Weighted clusters for the transverse-field Ising ferromagnet on the rhombus-decorated triangular lattice, h = 1.5

Spins 1/2 with Pauli matrices X, Y, Z sit on the infinite triangular lattice with every bond replaced by two paths of two bonds. Its 2D cell has seven sites (A, B1 to B6), and B1(1,−1) is B1 shifted by (1,−1) cells. Each cell's twelve bonds are equivalent, with J = −1: A–B1, A–B1(1,−1), A–B2, A–B2(0,−1), A–B3, A–B3(−1,0), A–B4, A–B4(−1,1), A–B5, A–B5(0,1), A–B6, A–B6(1,0).
H = Σ J ZᵢZⱼ − h Σ Xᵢ counts each bond once, with h = 1.5. Bound the ground-state energy per site, e.

Bounds are rounded outwards (lower ones down, upper ones up), and a tiny safety margin can shift even round values. Gaps and percentages come from the printed numbers.

Let z be the mean of ⟨ZZ⟩ over the bonds and x(A), x(B) those of ⟨X⟩ over each letter's sites. Then e = −(12/7)z − (3/14)x(A) − (9/7)x(B). A site's X term anticommutes with its half of its bonds, of norm 6 at an A site and 1 at a B site. Their squares add, so e ≥ −(1/7)√(1.5² + 6²) − (6/7)√(1.5² + 1²) ≥ −2.4288.

Any state bounds e from above. These repeat a unit along the given cell vectors, perhaps with commuting or disjoint gates on top, so that interval arithmetic can evaluate them on the infinite lattice.
optimized unit | repeated by | e ≤
seven unentangled spins | (1,0) (0,1) | −2.1595
seven spins with 12 commuting gates exp(−iθSᶻSᶻ), one a bond, in local axes | (1,0) (0,1) | −2.1602
one 16-site, one 11-site and one 1-site cluster | (2,−2) (1,1) | −2.1599
one 16-site, one 11-site and one 1-site cluster joined by four 4-site gates | (2,−2) (1,1) | −2.1601

For Anderson's cluster bound, spread one cell's total couplings, −12 for z, −1.5 for x(A) and −9 for x(B), over the matching terms in a cluster, to make an operator W. Averaged over its symmetry copies, ⟨W⟩ = 7e in the ground state, so e ≥ λ/7 for its lowest eigenvalue λ. The weights can be tuned, and other terms added with weights that cancel over equivalent places, since neither changes that average. These are six of 50 clusters tried with tuned weights, each the best trade-off of bound and simplicity in its size range, except II, picked as a weaker contrast:
I, B1 with its two neighbours and two further sites: B1, A, A(−1,1), B1(1,−1), B1(−1,1)
II, A with four of its twelve neighbours: A, B1, B1(1,−1), B4(−1,1), B4
III, a hexagon: A, B2, A(0,1), B1(1,0), A(1,0), B3
IV, a hexagon with three of its 27 neighbours: A, B2, A(0,1), B1(1,0), A(1,0), B3, B4(0,1), B5(0,1), B6(1,0)
V, a square with four of its 20 neighbours and two further sites: A, B2, A(0,1), B5(0,1), B5, B2(0,1), B2(0,−1), B5(0,2), A(0,−1), A(0,2)
VI, A with its twelve neighbours: A, B1, B2, B3, B4, B5, B6, B2(0,−1), B3(−1,0), B5(0,1), B6(1,0), B1(1,−1), B4(−1,1)

The table has certified lower bounds on e, with the number of free weights in brackets. The gap is from a row's best bound to the best trial state's energy, relative to that energy's magnitude, 2.1602.
cluster | sites | bonds | equal weights | tuned weights | added pair terms | added three-site terms | gap | seconds
I | 5 | 4 | −2.2064 | −2.1725 (2) | −2.1725 (4) | −2.1725 (6) | 0.57% | <0.1
II | 5 | 4 | −2.1896 | none free | none free | none free | 1.4% | <0.1
III | 6 | 6 | −2.1663 | none free | none free | none free | 0.28% | <0.1
IV | 9 | 12 | −2.1628 | none free | none free | none free | 0.12% | <0.1
V | 10 | 12 | −2.1659 | −2.1624 (4) | −2.1623 (17) | −2.1622 (80) | 0.093% | 1
VI | 13 | 12 | −2.1611 | none free | none free | not run | 0.042% | 0.6

Number the sites of III from 1 to 6. Equal weights put −2 for z on 1–2, 1–6, 2–3, 3–4, 4–5, 5–6; −0.5 for x(A) on 1, 3, 5; −3 for x(B) on 2, 4, 6. Interval Cholesky factorization proves W ≥ −15.1640, so e ≥ −2.1663.

The best lower bound is the table's entry for VI with equal weights, whose certificate isn't printed. So −2.1611 ≤ e ≤ −2.1602. Quantum Monte Carlo on 1008 sites at temperature 1/10 gives an uncertified −2.1608 ± 0.0004.

Retuning cluster V, without added terms, at other values of h gives these bounds, beside its uncertified means:
h | e ≥ | z | x(A) | x(B)
0 | −1.7143 | 1.00 | 0.00 | 0.00
0.5 | −1.7687 | 0.97 | 0.04 | 0.24
1 | −1.9238 | 0.89 | 0.10 | 0.45
2 | −2.4692 | 0.65 | 0.33 | 0.73
2.5 | −2.8371 | 0.50 | 0.54 | 0.83
3.5 | −3.7080 | 0.28 | 0.84 | 0.94
Used as a trial state at another h, the original ground state has energy e + (−(1/7)x(A) − (6/7)x(B))(h − 1.5), which can't be below that row's bound. Since e ≤ −2.1602, h = 2 gives (1/7)x(A) + (6/7)x(B) ≤ (−2.4692 + 2.1602)/(−0.5) ≤ 0.618 and h = 1 gives (1/7)x(A) + (6/7)x(B) ≥ (−1.9238 + 2.1602)/0.5 ≥ 0.472.